The vertical singlet–triplet gap of 4-thiouracil, by partitioning

4-Thiouracil, C₄H₄N₂OS, is the planar ring NH–C(O)–NH–C(S)–CH–CH, numbered 1 to 6 in that order, with O7 on C2 and S8 on C4. The ring atoms lie on a circle in the yz plane, with z pointing from its centre to N1 and numbers increasing from +z towards +y, and outside bonds are radial. It has N1–C2 = 1.39, C2–N3 = 1.39, N3–C4 = 1.38, C4–C5 = 1.45, C5–C6 = 1.36, C6–N1 = 1.37, C2–O7 = 1.22, C4–S8 = 1.66, N–H = 1.01 and C–H = 1.09 Å. Ĥ is the Coulomb Hamiltonian of 10 π electrons (56 more are frozen) in 8 orbitals: π₁² π₂² π₃² π₄² π₅² of Hartree–Fock (RHF) in cc-pVDZ, and the 3 virtual π combinations closest to the STO-3G space. Its rounded integrals define a finite-basis problem, not the continuum one. Energies are in mEh, with totals counted from E(RHF) = −735.142 Eh. The Fock levels are π₁ −666 (28% on C2), π₂ −538 (37% each on N1 and N3), π₃ −516 (40% on O7), π₄ −391, π₅ −322 (58% on S8), π₆ 137 (35% on C4), π₇ 228 (44% on C2) and π₈ 359 (23% on C5). Percentages are uncertified weights of orbitals on atoms and, below, of vectors in excitations i → a of the RHF determinant (only the largest are listed). The active orbitals are then relaxed to minimize the mean energy of the two states below (CASSCF), and keep their names.

Bound G = E(triplet) − E(singlet) between the lowest states of each spin in these orbitals (labels in Cs), from growing sets of perturbatively selected configurations. Bounds are rounded outwards. Widths are taken from the printed bounds; other table entries, intermediate steps and diagnostics use unrounded values.

As an exception, the bounds on G come from the printed bounds on the two energies. The Ritz bound U is rounded up.

Each set starts from the heaviest configuration in its spin's lowest state, as found by an untimed diagonalization. The kept configurations give a Ritz bound U, with residual r. Replacing Ĥ's block among the others by anything smaller gives a lower bound, as a small Schur complement. Two choices are a flat floor q, and a scaled diagonal U + κ(D − U), with D each configuration's mean energy. The best q and κ are found from that whole block, and proved by Cholesky factorizations. For small r, the scaled bound is usually about U − e₂/κ, where e₂ = Σr²/(D − U) is the second-order correction.

The singlet (1176 ¹A′ states) starts from RHF's occupations. Its largest second-order terms are 7.73 (π₅² → π₆²), 5.54 (π₃ π₄ → π₇ π₈) and 5.30 (π₃² → π₇²). With a residual norm of 239.94 and q = 126, the flat bound is 64.60 − √(61.40² + 239.94²) ≈ −183.1.
kept | ms | U | ‖r‖ | q | flat bound | e₂ | κ | scaled bound | state that limits κ
1 | 1000 | 3.2 | 240 | 126 | −183.1 | 60.2 | 0.26 | −140.0 | 24% π₅² → π₆²
7 | 960 | −20.6 | 204 | 153 | −160.9 | 40.1 | 0.37 | −110.1 | 16% π₅ → π₆
23 | 890 | −42.4 | 154 | 184 | −134.2 | 19.6 | 0.42 | −89.0 | 21% π₄ → π₆
82 | 770 | −61.6 | 80.2 | 294 | −86.3 | 4.21 | 0.51 | −71.5 | 8.1% π₅ → π₇
222 | 1100 | −65.2 | 47.0 | 440 | −70.5 | 1.22 | 0.57 | −67.7 | 6.3% π₃ π₅² → π₆ π₇²
530 | 2400 | −66.49 | 18.7 | 505 | −67.22 | 0.170 | 0.63 | −66.79 | 11% π₁ π₃ π₄ → π₆ π₇ π₈
With 222 kept, the scaled bound is 1.0 under the uncertified −66.682, and the flat one 3.8. Plain U − e₂ is no bound: with 1 kept it gives −57.0, above that −66.682.

The triplet (1512 ³A′ states) starts from π₅ → π₆. Left outside is a state that is 59% π₄ → π₆, too low for a useful κ. With a residual norm of 233.42 and q = 103, the flat bound is 112.11 − √(9.11² + 233.42²) ≈ −121.5.
kept | ms | U | ‖r‖ | q | flat bound | e₂ | κ | scaled bound | state that limits κ
1 | 1500 | 121.3 | 233 | 103 | −121.5 | – | – | – | 59% π₄ → π₆
14 | 2500 | 102.8 | 219 | 134 | −120.5 | 53.3 | 0.15 | −67.2 | 78% π₄ → π₆
28 | 2700 | 76.5 | 168 | 139 | −73.4 | 27.3 | 0.26 | −7.7 | 75% π₄ → π₆
98 | 2900 | 54.1 | 100 | 256 | −15.9 | 7.92 | 0.43 | 33.6 | 41% π₃ → π₆
278 | 2000 | 46.9 | 56.0 | 321 | 16.9 | 1.97 | 0.57 | 42.9 | 11% π₃ → π₆
682 | 3600 | 44.93 | 23.7 | 520 | 43.51 | 0.307 | 0.66 | 44.42 | 6.1% π₂² π₄ → π₆ π₇²
With 278 kept, the scaled bound is 1.7 under the uncertified 44.599, and the flat one 28. Plain U − e₂ is no bound: with 14 kept it gives 49.5, above that 44.599. Ignoring the signs outside the kept 278, as Gershgorin's discs do, would cut κ from 0.57 to −0.84.

Row by row, with the better lower bound, G lies in [−124.7, 261.3], [−46.6, 212.9], [34.7, 165.5], [95.2, 125.6], [108.1, 114.6] and [110.91, 111.72]. The last is [3.018, 3.041] eV, with a width of 0.73% of the uncertified |G| = 111.3 mEh. In this space the singlet is lower, as row 3 is the first to show.